Boundary terms in a cluster bound for the Hubbard model on the martini lattice at n = 1

Spin-½ electrons move on an infinite two-dimensional lattice with sites A, B, C and D in each cell. Each cell's bonds, with the far end's cell offset in brackets, are of two types:
  α (spokes): A–B, C–A(1,0), D–A(0,1)
  β (triangles): B–C, B–D, C–D
Each site has three bonds.

  H = −Σ_bonds t T_ij + Σ_sites U d_i,

with T_ij = Σ_σ (c†_iσ c_jσ + h.c.), n_i = n_i↑ + n_i↓ and d_i = n_i↑ n_i↓. Here t = 1 and U = 5. There is n = 1 electron per site, and e is the ground-state energy per site.

Take the cluster B01 C01 D01 D10 A11 B11, with sites numbered 1 to 6 in that order. Sites are named by position, so B10 is site B of cell (1,0). Which equalities between the means of equivalent operators raise its lower bound on e most, once the weights of H's own terms are optimized?

Bounds are rounded outwards (lower ones down, upper ones up). Gaps and percentages come from the printed numbers.

Averaging a ground state over the lattice's symmetries keeps its energy and gives equivalent terms equal means. The equivalent sites are B ~ C ~ D. So if a cluster operator h has the same total coefficient, for each type of term, as one cell of H − μ Σ n_i, then 4e − 4μ = ⟨h⟩, which is at least the lowest level λ of h over all sectors of particle number and Sᶻ. Each bound has its own best μ, and a cluster's means refer to a mixture of the lowest states of h with the right density. The cluster has the bonds α 25 45 56, β 12 13 23. Equal weights give
  h = −(T_12 + T_13 + T_23 + T_25 + T_45 + T_56) + 5 d_5 + 3(d_1 + d_2 + d_3 + d_4 + d_6) − μ[n_5 + 0.6(n_1 + n_2 + n_3 + n_4 + n_6)],
and e ≥ −0.8100 at μ ≈ 2.68. The largest sector has 400 states. Some of the means that should agree are (uncertified)
  d_1 0.092, d_2 0.141, d_4 0.070;
  T_12 0.540, T_13 1.519;
  n_1 0.921, n_2 1.054, n_4 1.019.
The optimized weights, at μ = 2.66, round to
  h = −1.62 T_25 − 1.38(T_45 + T_56)/2 − 2.3(T_12 + T_23)/2 − 0.7 T_13 + 5 d_5 + 4.65(d_1 + d_3)/2 + 9.97 d_2 + 0.38(d_4 + d_6)/2 − 2.66 n_5 − 2.66(n_1 + n_3)/2 − 5.11 n_2 − 0.21(n_4 + n_6)/2.
With 0, 1, 2, … electrons the lowest levels are about 0.00, −6.43, −10.31, −12.34, −13.43, −13.510, −13.510, −13.45, −13.11, −12.28, −10.65, −7.34, −1.28. The proved minimum gives e ≥ [−13.5102 + 2.66 × 4]/4 ≥ −0.7176. A separate certificate, not shown, has less rounded coefficients, and its own minimum over all particle numbers gives −0.7167.

Upper bounds come from trial states. Uncorrelated sites, filled at random so as to minimize just the on-site terms, have energy 0. A Hartree–Fock state in a tripled cell (local spins up to 0.41, hardly any net spin) gives e ≤ −0.4963. Separate strips holding 17/18 of the bonds, in matrix-product states of bond dimension 120, give e ≤ −0.5528. A gap is the distance from a lower bound to −0.5528, relative to the energy 0.5528 gained over the uncorrelated sites.

If operators F and G are equivalent in the lattice, a multiple of F − G may be added to h, and the best one forces ⟨F⟩ = ⟨G⟩. Below, operators are averaged over the permutations generated by (4 6) and (1 3). We write S_i for the spin at i, P_ij = c†_i↑ c†_i↓ c_j↓ c_j↑ + h.c., X_ij = Σ_σ (c†_iσ c_jσ + h.c.) n_i,−σ, Y_ij = Σ_σ (c†_iσ c_jσ + h.c.)(n_i,−σ − n_j,−σ)², S_ij = ½ c†_i σ c_j + h.c. (σ being the Pauli matrices) and R_kij = c†_k↑ c†_k↓ (c_i↓ c_j↑ + c_j↓ c_i↑) + h.c. For the five types of operator whose means disagree most, among simple ones on up to three orbitals, imposing just the most violated relation gives
  T_24 − T_46, with mean 0.116: e ≥ −0.7160;
  n_5 T_24 − n_5 T_46, with mean 0.115: e ≥ −0.7160;
  n_4 T_26 − n_2 T_46, with mean 0.076: e ≥ −0.7165;
  S_5·S_24 − S_5·S_46, with mean 0.076: e ≥ −0.7142;
  S_4·S_5 − S_2·S_5, with mean 0.073: e ≥ −0.7116.
Each step below makes such trials and keeps the best, reoptimizing all coefficients. An arrow is a translation, and ~ another symmetry.
step | F | G | their sites | ⟨F⟩, ⟨G⟩ before | both after | lower bound | its rise as a share of the starting gap
1 | S_4·S_5 | S_2·S_5 | D10 A11 ~ C01 A11 | −0.205, −0.278 | −0.238 | −0.7116 | 3.1%
2 | S_5·S_24 | S_5·S_46 | A11 C01 D10 ~ A11 D10 B11 | −0.209, −0.292 | −0.221 | −0.7093 | 1.4%
3 | S_1·S_3 | S_1·S_2 | B01 D01 ~ B01 C01 | −0.119, −0.189 | −0.167 | −0.7067 | 1.6%
4 | S_1·S_23 | S_2·S_13 | B01 C01 D01 ~ C01 B01 D01 | −0.100, −0.176 | −0.122 | −0.6998 | 4.2%
5 | S_4·S_26 | S_2·S_46 | D10 C01 B11 ~ C01 D10 B11 | 0.008, −0.054 | 0.003 | −0.6977 | 1.3%
6 | S_4·S_6 | S_2·S_4 | D10 B11 ~ C01 D10 | 0.161, 0.090 | 0.086 | −0.6919 | 3.5%
7 | S_4·S_56 | S_2·S_45 | D10 A11 B11 ~ C01 D10 A11 | 0.034, −0.019 | −0.008 | −0.6910 | 0.5%
8 | X_13 | X_12 | B01 D01 ~ B01 C01 | 0.399, 0.371 | 0.382 | −0.6901 | 0.5%
9 | R_246 | R_426 | C01 D10 B11 ~ D10 C01 B11 | −0.012, −0.031 | −0.014 | −0.6894 | 0.4%
10 | n_2 n_4 n_5 | n_4 n_5 n_6 | C01 D10 A11 ~ D10 A11 B11 | 0.868, 0.841 | 0.869 | −0.6888 | 0.4%
11 | R_524 | R_546 | A11 C01 D10 ~ A11 D10 B11 | 0.160, 0.146 | 0.156 | −0.6879 | 0.5%
12 | P_24 | P_46 | C01 D10 ~ D10 B11 | −0.005, −0.017 | −0.005 | −0.6874 | 0.3%
13 | S_4·S_25 | S_4·S_56 | D10 C01 A11 ~ D10 A11 B11 | 0.011, −0.004 | 0.001 | −0.6869 | 0.3%
14 | R_245 | R_425 | C01 D10 A11 ~ D10 C01 A11 | 0.005, −0.007 | −0.0003 | −0.6866 | 0.2%
15 | Y_45 | Y_25 | D10 A11 ~ C01 A11 | 0.682, 0.672 | 0.675 | −0.6863 | 0.2%

At step 4 the largest mismatch, 0.213 between T_24 and T_46, would have gained 0.0011, against 0.0069 for the one kept.

Optimizing the weights of H's terms imposes 6 relations and gives −0.7167. Whole families add to that:
family | more relations | lower bound | share of that gap closed
+ n_i n_j | 3 | −0.7061 | 6.5%
+ n_i d_j | 6 | −0.7070 | 5.9%
+ S_i·S_j | 3 | −0.7076 | 5.6%
+ X_ij | 6 | −0.7087 | 4.9%
+ n_k S_i·S_j | 5 | −0.7088 | 4.8%
+ S_k·S_ij | 5 | −0.7089 | 4.8%
+ d_k S_i·S_j | 5 | −0.7104 | 3.8%
+ Y_ij | 3 | −0.7115 | 3.2%
+ P_ij | 3 | −0.7122 | 2.7%
+ R_kij | 5 | −0.7127 | 2.4%
+ d_k T_ij | 5 | −0.7129 | 2.3%
+ n_k n_i n_j | 1 | −0.7130 | 2.3%
+ d_i d_j | 3 | −0.7136 | 1.9%
+ n_k T_ij | 5 | −0.7144 | 1.4%
+ T_ij | 1 | −0.7160 | 0.4%
+ the families on up to two orbitals together | 28 | −0.6910 | 16%
+ the families on up to three orbitals together | 59 | −0.6824 | 21%
The first eight families' largest mismatches at the optimized weights are n_2 n_4 0.972 against n_4 n_6 0.924; n_4 d_2 0.089 against n_4 d_6 0.066; S_4·S_5 −0.205 against S_2·S_5 −0.278; X_42 0.101 against X_24 0.055; n_2 S_4·S_5 −0.202 against n_4 S_2·S_5 −0.269; S_5·S_24 −0.210 against S_5·S_46 −0.286; d_4 S_5·S_6 0.002 against d_2 S_4·S_5 −0.012; Y_24 0.026 against Y_46 −0.027.
The last row took 3 s from a warm start, and the 15 chosen relations reach 89% of its gain over their starting point.

The gap 0.1296 of the best bound splits among the terms of H by the difference of their uncertified means:
term | coefficient per site | mean in the bound | in the best trial state | part of the gap
d_i on A | 1.25 | 0.145 | 0.106 | −0.049
d_i on B, C and D | 3.75 | 0.098 | 0.083 | −0.056
T_ij on α bonds | −0.75 | 0.905 | 0.693 | 0.159
T_ij on β bonds | −0.75 | 0.738 | 0.637 | 0.076

Result: −0.6824 ≤ e ≤ −0.5528, a gap of 23%. The lower bound comes from adding the families on up to three orbitals together, by a separate certificate that is not shown. The best mean-field energy found, −0.4963, is too high by 0.0565 to 0.1861.